Weighted cluster bounds for the mass-imbalanced Hubbard model on the square lattice with diagonal bonds at n = 7/4

Spin-½ electrons move on an infinite two-dimensional lattice. The bond vectors, in the lattice basis, are of two types:
  α (sides): (1,0), (0,1), with t↑ = 1, t↓ = 0.6
  β (diagonals): (1,1), (1,−1), with t↑ = −0.3, t↓ = −0.18
Each site has eight bonds.

  H = Σ_bonds [−t↑ T↑_ij − t↓ T↓_ij] + Σ_sites U d_i,

with T↑_ij = c†_i↑ c_j↑ + h.c., T↓_ij = c†_i↓ c_j↓ + h.c., n_i = n_i↑ + n_i↓ and d_i = n_i↑ n_i↓. Here U = 3. There are n = 7/4 electrons per site, with any magnetization, and e is the ground-state energy per site. How well do clusters of 2 to 8 sites bound e from below?

Bounds are rounded outwards (lower ones down, upper ones up), and levels are rounded down unless marked “about”; a tiny safety margin can shift even round values. Unless stated otherwise, gaps and percentages come from the printed numbers.

Single bonds. Sharing each site's terms equally among its bonds writes H − μ Σ n_i, with μ = 7, as a sum of two-site operators h.
  α, 2 per cell: h = −T↑_12 − 0.6 T↓_12 + 0.375(d_1 + d_2) − 0.875(n_1 + n_2). With N = 0 to 4 electrons the lowest levels are 0, −1.875, −3.1735, −3.25 and −2.75.
  β, 2 per cell: h = 0.3 T↑_12 + 0.18 T↓_12 + 0.375(d_1 + d_2) − 0.875(n_1 + n_2). The levels are 0, −1.175, −2.0779, −2.55 and −2.75.
A cell has ⟨Σ n_i⟩ = 1.75, so e ≥ 2 × (−3.25) + 2 × (−2.75) + 7 × 1.75 = 0.2500.

Upper bounds come from trial states. Uncorrelated sites, filled at random so as to minimize just the on-site terms, have energy 2.25. A Hartree–Fock state (local spins up to 0.07, a net spin of 0.07 per site) gives e ≤ 1.4468. Separate strips holding 3/4 of the bonds, in matrix-product states of bond dimension 50, give e ≤ 1.5584. A gap is the distance from a lower bound to 1.4468, relative to the energy 2.25 − 1.4468 = 0.8032 gained over the uncorrelated sites.

Anderson's clusters. Averaging a ground state over the lattice's symmetries keeps its energy and gives equivalent terms equal means. So if a cluster operator h has the same total coefficient, for each type of term, as one cell of H − μ Σ n_i, then e − 1.75μ = ⟨h⟩, which is at least the lowest level λ of h over all sectors of particle number and Sᶻ. Each bound has its own best μ, and a cluster's means refer to a mixture of the lowest states of h with the right density. The table gives the lower bound on e when each total is shared equally, and when the shares are optimized. Sites are named by position, so 10 is the site at (1,0).
row | sites | shape | bonds | largest sector | equal weights | optimized | gap | seconds
(a) | 00 01 10 | triangle | 2α 1β | 9 | 0.9407 | 0.9499 | 62% | <0.1
(b) | 00 01 10 11 | complete graph | 4α 2β | 36 | 0.9499 | 0.9499 | 62% | <0.1
(c) | 00 01 02 10 11 | five triangles | 5α 3β | 100 | 1.0241 | 1.0778 | 46% | 0.4
(d) | 00 01 02 10 11 12 | eight triangles | 7α 4β | 400 | 1.1147 | 1.1559 | 36% | 0.8
(e) | 01 02 10 11 12 20 21 | ten triangles | 8α 6β | 1225 | 1.1603 | 1.2085 | 30% | 4
(f) | 00 01 02 10 11 12 21 | ten triangles | 8α 6β | 1225 | 1.1395 | 1.2086 | 30% | 4
(g) | 00 01 02 10 11 12 20 21 | 13 triangles | 10α 7β | 4900 | 1.1858 | 1.2462 | 25% | 29
Optimized, (e) with 7 sites beats every equal-weight row.

Number the sites as listed, from 1. Row (a) has bonds α 12 13, β 23. Its optimized weights, at μ = 8.2, round to
  h = −1.2(T↓_12 + T↓_13)/2 + 0.36 T↓_23 − 2(T↑_12 + T↑_13)/2 + 0.6 T↑_23 + 0.87 d_1 + 2.13(d_2 + d_3)/2 − 2.87 n_1 − 5.33(n_2 + n_3)/2.
With 0, 1, 2, … electrons the lowest levels are about 0.00, −3.94, −7.20, −10.13, −12.43, −13.400, −13.400. The proved minimum gives e ≥ −13.4001 + 8.2 × 1.75 = 0.9499.

Row (c) has bonds α 12 14 23 25 45, β 15 24 35. Its optimized weights, at μ = 5.64, round to
  h = −0.21 T↓_12 − 0.24 T↓_14 − 0.16 T↓_23 − 0.62 T↓_25 + 0.03 T↓_45 − 0.01 T↓_15 + 0.24 T↓_24 + 0.13 T↓_35 − 0.56 T↑_12 − 0.09 T↑_14 − 0.6 T↑_23 − 0.2 T↑_25 − 0.55 T↑_45 + 0.22 T↑_15 + 0.24 T↑_24 + 0.14 T↑_35 + 0.46 d_1 + 1.05 d_2 + 0.33 d_3 + 0.47 d_4 + 0.69 d_5 − 0.83 n_1 − 2.11 n_2 − 0.56 n_3 − 0.85 n_4 − 1.29 n_5.
The levels are about 0.00, −2.51, −4.49, −6.00, −6.99, −7.68, −8.27, −8.60, −8.793, −8.792, −8.28. The proved minimum gives e ≥ −8.7926 + 5.64 × 1.75 = 1.0774. A separate certificate, not shown, has less rounded coefficients, and its own minimum over all particle numbers gives 1.0778.

Row (d) has bonds α 12 14 23 25 36 45 56, β 15 24 26 35. Its optimized weights, at μ = 5.73, round to
  h = −0.11(T↓_12 + T↓_23 + T↓_45 + T↓_56)/4 − 0.33(T↓_14 + T↓_36)/2 − 0.76 T↓_25 + 0.36(T↓_15 + T↓_24 + T↓_26 + T↓_35)/4 − 1.95(T↑_12 + T↑_23 + T↑_45 + T↑_56)/4 − 0.01(T↑_14 + T↑_36)/2 − 0.04 T↑_25 + 0.6(T↑_15 + T↑_24 + T↑_26 + T↑_35)/4 + 1.24(d_1 + d_3 + d_4 + d_6)/4 + 1.76(d_2 + d_5)/2 − 2.21(n_1 + n_3 + n_4 + n_6)/4 − 3.52(n_2 + n_5)/2.
The levels are about 0.00, −2.52, −4.48, −6.02, −6.70, −7.38, −7.89, −8.29, −8.64, −8.82, −8.872, −8.872, −8.46. The proved minimum gives e ≥ −8.8720 + 5.73 × 1.75 = 1.1555. A separate certificate with less rounded coefficients gives 1.1559.

Row (e) has bonds α 12 14 25 34 36 45 47 67, β 13 15 24 37 46 57. In its certificate, at μ = 5.78, h is the sum over rows of the coefficient times the average of the operators.
operators | equal share | mean at equal shares (uncertified) | optimized coefficient, rounded
T↑_ij on α bonds, total −2:
  T↑_12, T↑_25, T↑_36, T↑_67 | 1/2 | 0.22 | −0.4
  T↑_14, T↑_34, T↑_45, T↑_47 | 1/2 | 0.38 | −1.6
T↓_ij on α bonds, total −1.2:
  T↓_12, T↓_25, T↓_36, T↓_67 | 1/2 | 0.18 | 0.17
  T↓_14, T↓_34, T↓_45, T↓_47 | 1/2 | 0.28 | −1.37
T↑_ij on β bonds, total 0.6:
  T↑_13, T↑_57 | 1/3 | −0.26 | 0.06
  T↑_15, T↑_37 | 1/3 | −0.26 | −0.02
  T↑_24, T↑_46 | 1/3 | −0.32 | 0.56
T↓_ij on β bonds, total 0.36:
  T↓_13, T↓_57 | 1/3 | −0.20 | −0.11
  T↓_15, T↓_37 | 1/3 | −0.20 | −0.05
  T↓_24, T↓_46 | 1/3 | −0.24 | 0.52
d_i, total 3:
  d_1, d_3, d_5, d_7 | 4/7 | 0.77 | 0.96
  d_2, d_6 | 2/7 | 0.83 | 0.45
  d_4 | 1/7 | 0.57 | 1.59
n_i, total −5.78:
  n_1, n_3, n_5, n_7 | 4/7 | 1.77 | −1.73
  n_2, n_6 | 2/7 | 1.83 | −0.75
  n_4 | 1/7 | 1.53 | −3.3
The levels are about 0.00, −3.55, −5.79, −6.36, −6.86, −7.30, −7.69, −8.03, −8.30, −8.52, −8.69, −8.84, −8.906, −8.906, −8.56. The proved minimum gives e ≥ −8.9065 + 5.78 × 1.75 = 1.2085. Equal weights let ⟨n_2⟩ exceed ⟨n_4⟩ by 0.30, and the optimum brings both to about 1.75.

Reweighting (e) gains 0.0482, or 17% of its gap at equal weights. By the unrounded bounds of separate runs, reweighting only n_i gives 82% of that gain, only d_i gives 79%, only T↑_ij gives 64% and only T↓_ij gives 21%. Reweighting all but n_i gives 97%, all but d_i gives 97%, all but T↑_ij gives 86% and all but T↓_ij gives 98%.

The gap 0.2383 of (e) splits among the terms of H by the difference of their uncertified means:
term | coefficient per site | mean in the bound | in the best trial state | part of the gap
T↑_ij on α bonds | −2 | 0.2838 | 0.2779 | 0.012
T↓_ij on α bonds | −1.2 | 0.2124 | 0.1081 | 0.125
T↑_ij on β bonds | 0.6 | −0.2835 | −0.1942 | 0.054
T↓_ij on β bonds | 0.36 | −0.2121 | −0.0980 | 0.041
d_i | 3 | 0.7592 | 0.7613 | 0.006

Result: 1.2462 ≤ e ≤ 1.4468, a gap of 25%. The lower bound comes from row (g), by a separate certificate that is not shown.